The order of the low levels of LiHe₂H⁶⁺ (line with spacings R, 2R/3 and R, R = 1.25 bohr)

Two electrons move in the continuum around fixed nuclei: Li, H, He(1) and He(2) lie on a line in that order, with spacings R, 2R/3 and R, where R = 1.25. In atomic units Ĥ = h₁ + h₂ + 1/r₁₂, with h = −∇²/2 − 3/r_Li − 1/r_H − 2/r_He(1) − 2/r_He(2). Energies omit the nuclear repulsion, 2/0.8333 + 3/1.25 + 4/1.25 + 2/2.0833 + 6/2.0833 + 6/3.3333 ≈ 13.640. The point group is C∞v, of whose rotations about the z axis only multiples of 45° are used to sort the states. Levels are numbered 1¹Σ⁺, 2¹Σ⁺, … in each sector. How much of their order can be proved?

Bounds are rounded outwards (lower ones down, upper ones up). Gaps come from the printed numbers.

The states of h below −1.56 are counted by the eigenvalues above 1 of its Birman–Schwinger kernel. Expanding that in 2024 Sturmians, with a bound on the rest, shows that eigenvalue number 27 is at most 0.988, so there are only 26: 10×σ + 5×π + 2×δ + φ. Gaussian orbitals |i⟩ approximate those, and 4×σ + 2×π more allow for correlation. Bounds on their residuals prove h ≥ Σ eᵢ|i⟩⟨i| − 1.56(1 − P), where P projects on all 34. These are the main ones used below, with their radius about the centre of charge, their mean inverse distance from each kind of centre (which shows where they sit) and their e:

orbital | √⟨r²⟩ | ⟨1/r_Li⟩ | ⟨1/r_H⟩ | ⟨1/r_He(1)⟩ | ⟨1/r_He(2)⟩ | e
1σ | 1.50 | 2.79 | 0.93 | 0.57 | 0.33 | −6.950
2σ | 1.04 | 0.67 | 1.19 | 1.99 | 0.86 | −6.218
3σ | 1.66 | 0.52 | 0.92 | 0.91 | 1.70 | −4.821
4σ | 1.51 | 0.84 | 1.08 | 1.17 | 0.88 | −3.701
1π | 1.5 | 0.62 | 0.82 | 0.78 | 0.50 | −3.607

Without repulsion a configuration has its bare energy, the sum of its e. A state with an electron outside P is only known to lie above −6.950 − 1.56 = −8.510, a ceiling on every bound from these orbitals. Bazley's projection restores part of the repulsion: by Cauchy–Schwarz, 1/r₁₂ is at least the operator that is (Q r₁₂ Q)⁻¹ on a set Q of configurations and 0 elsewhere, so that replacement lowers every level. Here Q holds all 1156 products, and the true Ĥ in the same space gives upper bounds (45 s). Each gap is relative to the level's distance below the one-electron ion at −6.943.

level | leading configuration (uncertified) | its bare energy | lower | upper | gap
1¹Σ⁺ | 1σ 2σ 61% | −6.950 − 6.218 = −13.168 | −12.786 | −12.755 | 0.53%
1³Σ⁺ | 1σ 2σ 99% | −6.950 − 6.218 = −13.168 | −12.665 | −12.652 | 0.23%
2¹Σ⁺ | (1σ)² 58% | −6.950 − 6.950 = −13.900 | −12.220 | −12.073 | 2.9%
3¹Σ⁺ | (2σ)² 87% | −6.218 − 6.218 = −12.436 | −11.351 | −11.278 | 1.7%
2³Σ⁺ | 1σ 3σ 97% | −6.950 − 4.821 = −11.771 | −11.336 | −11.321 | 0.34%
4¹Σ⁺ | 1σ 3σ 81% | −6.950 − 4.821 = −11.771 | −11.268 | −11.222 | 1.1%
3³Σ⁺ | 2σ 3σ 98% | −6.218 − 4.821 = −11.039 | −10.392 | −10.369 | 0.67%
5¹Σ⁺ | 2σ 3σ 94% | −6.218 − 4.821 = −11.039 | −10.153 | −10.061 | 3.0%
1³Π | 1σ 1π 93% | −6.950 − 3.607 = −10.557 | −10.017 | −10.001 | 0.52%
4³Σ⁺ | 1σ 4σ 96% | −6.950 − 3.701 = −10.651 | −10.013 | −9.983 | 0.99%
1¹Π | 1σ 1π 90% | −6.950 − 3.607 = −10.557 | −9.995 | −9.975 | 0.66%

The same calculation puts every other level at −9.873 or above, so exactly 5·1 + 1·2 + 4·3 + 1·6 = 25 states lie lower, counting each level's spin and spatial degeneracy. The proved order is 1¹Σ⁺ < 1³Σ⁺ < 2¹Σ⁺ < {3¹Σ⁺, 2³Σ⁺} < 4¹Σ⁺ < 3³Σ⁺ < 5¹Σ⁺ < {1³Π, 4³Σ⁺, 1¹Π}, with chains of overlapping enclosures in braces. Within braces, 1³Π lies below 1¹Π. Repulsion puts 1³Σ⁺ below 2¹Σ⁺, although 1σ 2σ starts 0.732 above (1σ)².

Separate Temple–Lehmann bounds with correlated Gaussians narrow 1¹Σ⁺ to [−12.757679, −12.756786], 1³Σ⁺ to [−12.653230, −12.653062] and 1³Π to [−10.00464, −10.00243].

Where one configuration makes up at least half of both a triplet and a singlet of the same symmetry, the best of these enclosures test Hund's rule. The means are those of the pure configuration in each spin:

configuration | levels | ⟨r₁₂⟩ | ⟨1/r₁₂⟩ | singlet − triplet | lower level
1σ 2σ | 1³Σ⁺, 1¹Σ⁺ | 2.13, 1.89 | 0.520, 0.753 | [−0.104617, −0.103556] | singlet
1σ 3σ | 2³Σ⁺, 4¹Σ⁺ | 2.65, 2.60 | 0.462, 0.559 | [0.053, 0.114] | triplet
2σ 3σ | 3³Σ⁺, 5¹Σ⁺ | 1.74, 1.31 | 0.682, 1.03 | [0.216, 0.331] | triplet
1σ 1π | 1³Π, 1¹Π | 1.97, 1.89 | 0.600, 0.669 | [0.00743, 0.02964] | triplet